Weighted clusters for the transverse-field Ising antiferromagnet on an eight-coordinated trigonal net, J = (1, 0.8), h = 1.5

Spins 1/2 with Pauli matrices X, Y, Z sit on an infinite eight-coordinated trigonal net. Its 3D cell has three sites (A1 to A3), and A2(−1,0,0) is A2 shifted by (−1,0,0) cells. Each cell's twelve bonds form two symmetry classes:
class 1, J₁ = 1: A1–A2(−1,0,0), A1–A2(1,−1,1), A1–A3, A1–A3(−1,−1,0), A2–A3(−1,0,0), A2–A3(0,0,−1) (making separate nets)
class 2, J₂ = 0.8: A1–A2, A1–A2(0,−1,1), A1–A3(−1,0,0), A1–A3(0,−1,0), A2–A3, A2–A3(−1,0,−1) (making a connected net)
H = Σ J ZᵢZⱼ − h Σ Xᵢ counts each bond once, with h = 1.5. Bound the ground-state energy per site, e.

Bounds are rounded outwards (lower ones down, upper ones up), and a tiny safety margin can shift even round values. Unless stated otherwise, gaps and percentages come from the printed numbers.

Let z₁, z₂ be the means of ⟨ZZ⟩ over each class and x that of ⟨X⟩ over the sites. Then e = 2z₁ + 1.6 z₂ − 1.5 x. A site's X term anticommutes with its half of its bonds, of norm 3.6. Their squares add, so e ≥ −√(1.5² + 3.6²) ≥ −3.9000.

Any state bounds e from above. These repeat a unit along the given cell vectors, perhaps with commuting or disjoint gates on top, so that interval arithmetic can evaluate them on the infinite lattice.
optimized unit | repeated by | e ≤
twelve unentangled spins | (2,−1,1) (1,1,0) (1,0,−1) | −2.2812
twelve spins with 48 commuting gates exp(−iθSᶻSᶻ), one a bond, in local axes | (2,−1,1) (1,1,0) (1,0,−1) | −2.2862
one 12-site cluster | (2,−1,1) (1,1,0) (1,0,−1) | −2.2836
one 12-site cluster joined by three 4-site gates | (2,−1,1) (1,1,0) (1,0,−1) | −2.2851

For Anderson's cluster bound, spread one cell's total couplings, 6 for z₁, 4.8 for z₂ and −4.5 for x, over the matching terms in a cluster, to make an operator W. Averaged over its symmetry copies, ⟨W⟩ = 3e in the ground state, so e ≥ λ/3 for its lowest eigenvalue λ. The weights can be tuned, and other terms added with weights that cancel over equivalent places, since neither changes that average. These are six of 50 clusters tried with tuned weights, each the best trade-off of bound and simplicity in its size range, except V, picked as a weaker contrast:
I, a triangle with two of its 16 neighbours: A1, A2, A3, A1(1,0,0), A3(−1,0,0)
II, a triangle with four of its 16 neighbours: A1, A2, A3, A1(1,0,0), A3(−1,0,0), A3(0,0,−1), A1(−1,1,−1)
III, A1 with its eight neighbours: A1, A2, A3(−1,0,0), A3(0,−1,0), A2(0,−1,1), A3, A2(−1,0,0), A3(−1,−1,0), A2(1,−1,1)
IV, a triangle with eight of its 16 neighbours: A1, A2, A3, A1(1,0,0), A3(−1,0,0), A2(1,0,0), A2(−1,0,0), A1(0,1,−1), A3(−1,0,−1), A2(0,0,1), A2(1,−1,1)
V, A1 with its eight neighbours and two further sites: A1, A2, A3(−1,0,0), A3(0,−1,0), A2(0,−1,1), A1(1,0,0), A1(−1,0,0), A3, A2(−1,0,0), A3(−1,−1,0), A2(1,−1,1)
VI, a triangle with ten of its 16 neighbours: A1, A2, A3, A1(1,0,0), A3(−1,0,0), A1(0,1,0), A3(0,−1,0), A2(0,0,1), A2(1,−1,1), A2(1,0,0), A2(−1,0,0), A1(0,1,−1), A3(−1,0,−1)

The table has certified lower bounds on e, with the number of free weights in brackets. The gap is from a row's best bound to the best trial state's energy, relative to that energy's magnitude, 2.2862.
cluster | sites | bonds by class | equal weights | tuned weights | added pair terms | added three-site terms | gap | seconds
I | 5 | 3+4 | −2.5152 | −2.4183 (4) | −2.4173 (8) | −2.3854 (22) | 4.3% | <0.1
II | 7 | 5+4 | −2.5518 | −2.3622 (6) | −2.3386 (15) | −2.3207 (45) | 1.5% | 0.4
III | 9 | 6+8 | −2.5048 | −2.3385 (4) | −2.3347 (11) | −2.3155 (32) | 1.3% | 1
IV | 11 | 10+10 | −2.5259 | −2.3293 (14) | −2.3193 (53) | not run | 1.4% | 5
V | 11 | 10+12 | −2.4198 | −2.3369 (7) | −2.3260 (24) | −2.3067 (118) | 0.90% | 22
VI | 13 | 12+14 | −2.4301 | −2.3241 (18) | −2.3175 (84) | not run | 1.4% | 60
On V, tuned weights close 62% of the gap from −2.4198, added pair terms 8.2% and added three-site terms 14%.

Number the sites of IV from 1 to 11. Each row's terms share its weight evenly.
for | terms | equal weight | mean in a ground state of that W | tuned weight
z₁ | 1–3 | 0.6 | 0.115 | 2.03
z₁ | 1–7, 3–6 | 1.2 | −0.693 | 2.4
z₁ | 1–11, 3–10 | 1.2 | −0.707 | 1.06
z₁ | 2–4, 2–5 | 1.2 | −0.807 | 0.11
z₁ | 6–8, 7–9 | 1.2 | −0.724 | 0.37
z₁ | 8–9 | 0.6 | 0.220 | 0.03
z₂ | 1–2, 2–3 | 0.96 | −0.535 | 2.36
z₂ | 1–5, 3–4 | 0.96 | 0.404 | 1.5
z₂ | 2–8, 2–9 | 0.96 | −0.584 | −0.01
z₂ | 4–6, 5–7 | 0.96 | −0.610 | 1.17
z₂ | 4–11, 5–10 | 0.96 | −0.707 | −0.22
x | 1, 3 | −9/11 | 0.580 | −3.13
x | 2 | −9/22 | 0.298 | −0.01
x | 4, 5 | −9/11 | 0.473 | 0
x | 6, 7 | −9/11 | 0.442 | −0.85
x | 8, 9 | −9/11 | 0.638 | −0.13
x | 10, 11 | −9/11 | 0.540 | −0.38
Equal weights let z₁ be −0.807 on 2–4 but 0.220 on the equivalent 8–9. Tuning gives these two terms the weights 0.055 and 0.030, and both means become −0.740 in a mixture of the tuned W's lowest states. With these rounded weights, interval Cholesky factorization proves W ≥ −6.9891, so e ≥ −2.3297. The table's −2.3293 comes from a separate certificate, with the weights tuned to seven decimals.

That optimum still tells apart operators that the lattice makes equivalent. Added terms equalize the sets (a) and (b) in turn, each the best of up to four tried, using nine of the 39 further free weights.
set | added terms | mean just before its turn | weight
(a) | Y₁Y₃ | 0.135 | 0.19
(a) | Y₁Y₇, Y₃Y₆ | 0.141 | 0.32
(a) | Y₁Y₁₁, Y₃Y₁₀ | 0.070 | −0.49
(a) | Y₂Y₅, Y₂Y₄ | 0.302 | 0
(a) | Y₇Y₉, Y₆Y₈ | 0.115 | −0.01
(a) | Y₈Y₉ | 0.112 | −0.01
(b) | Y₁Y₂, Y₂Y₃ | 0.064 | 0.05
(b) | Y₁Y₅, Y₃Y₄ | 0.041 | −0.05
(b) | Y₂Y₉, Y₂Y₈ | 0.008 | −0.02
(b) | Y₄Y₆, Y₅Y₇ | 0.082 | 0.05
(b) | Y₄Y₁₁, Y₅Y₁₀ | −0.015 | −0.03
The 17 earlier weights are now 2.33, 2.99, 0.26, 0.1, 0.36, −0.04, 2.23, 1.44, −0.06, 1.27, −0.08, −3.22, −0.03, −0.02, −1.08, −0.08, −0.07. With this rounding, W ≥ −6.9668, so e ≥ −2.3223, a gain of 0.0074. With unrounded weights, the two steps bring 89% and 11% of the gain. The table's −2.3193 comes from a separate certificate, with all 53 free weights tuned to seven decimals.

The best lower bound is the table's entry for V with added three-site terms, whose certificate isn't printed. So −2.3067 ≤ e ≤ −2.2862, which is 0.0050 to 0.0255 below the unentangled state's −2.2812. Diagonalizing 15 sites with periods (2,0,1) (2,−1,0) (1,1,−1) gives an uncertified −2.0027, which the upper bound rules out for the infinite lattice.
uncertified mean | optimum of cluster V | best trial state | difference × coefficient in e
z₁ | −0.7973 | −0.8499 | −0.1052
z₂ | −0.0181 | −0.0023 | 0.0253
x | 0.4554 | 0.3885 | 0.1004
The last column adds up to 0.0205, which is cluster V's gap.

Retuning cluster IV, without added terms, at other values of h gives these bounds, beside its uncertified means:
h | e ≥ | z₁ | z₂ | x
0 | −2.0001 | −1.00 | 0.00 | 0.00
0.5 | −2.0330 | −0.98 | −0.002 | 0.13
1 | −2.1369 | −0.91 | −0.02 | 0.29
2 | −2.6331 | −0.51 | −0.13 | 0.70
2.5 | −3.0103 | −0.39 | −0.15 | 0.80
3.5 | −3.8630 | −0.26 | −0.13 | 0.89
Used as a trial state at another h, the original ground state has energy e + (−x)(h − 1.5), which can't be below that row's bound. Since e ≤ −2.2862, h = 2 gives x ≤ (−2.6331 + 2.2862)/(−0.5) ≤ 0.694 and h = 1 gives x ≥ (−2.1369 + 2.2862)/0.5 ≥ 0.298.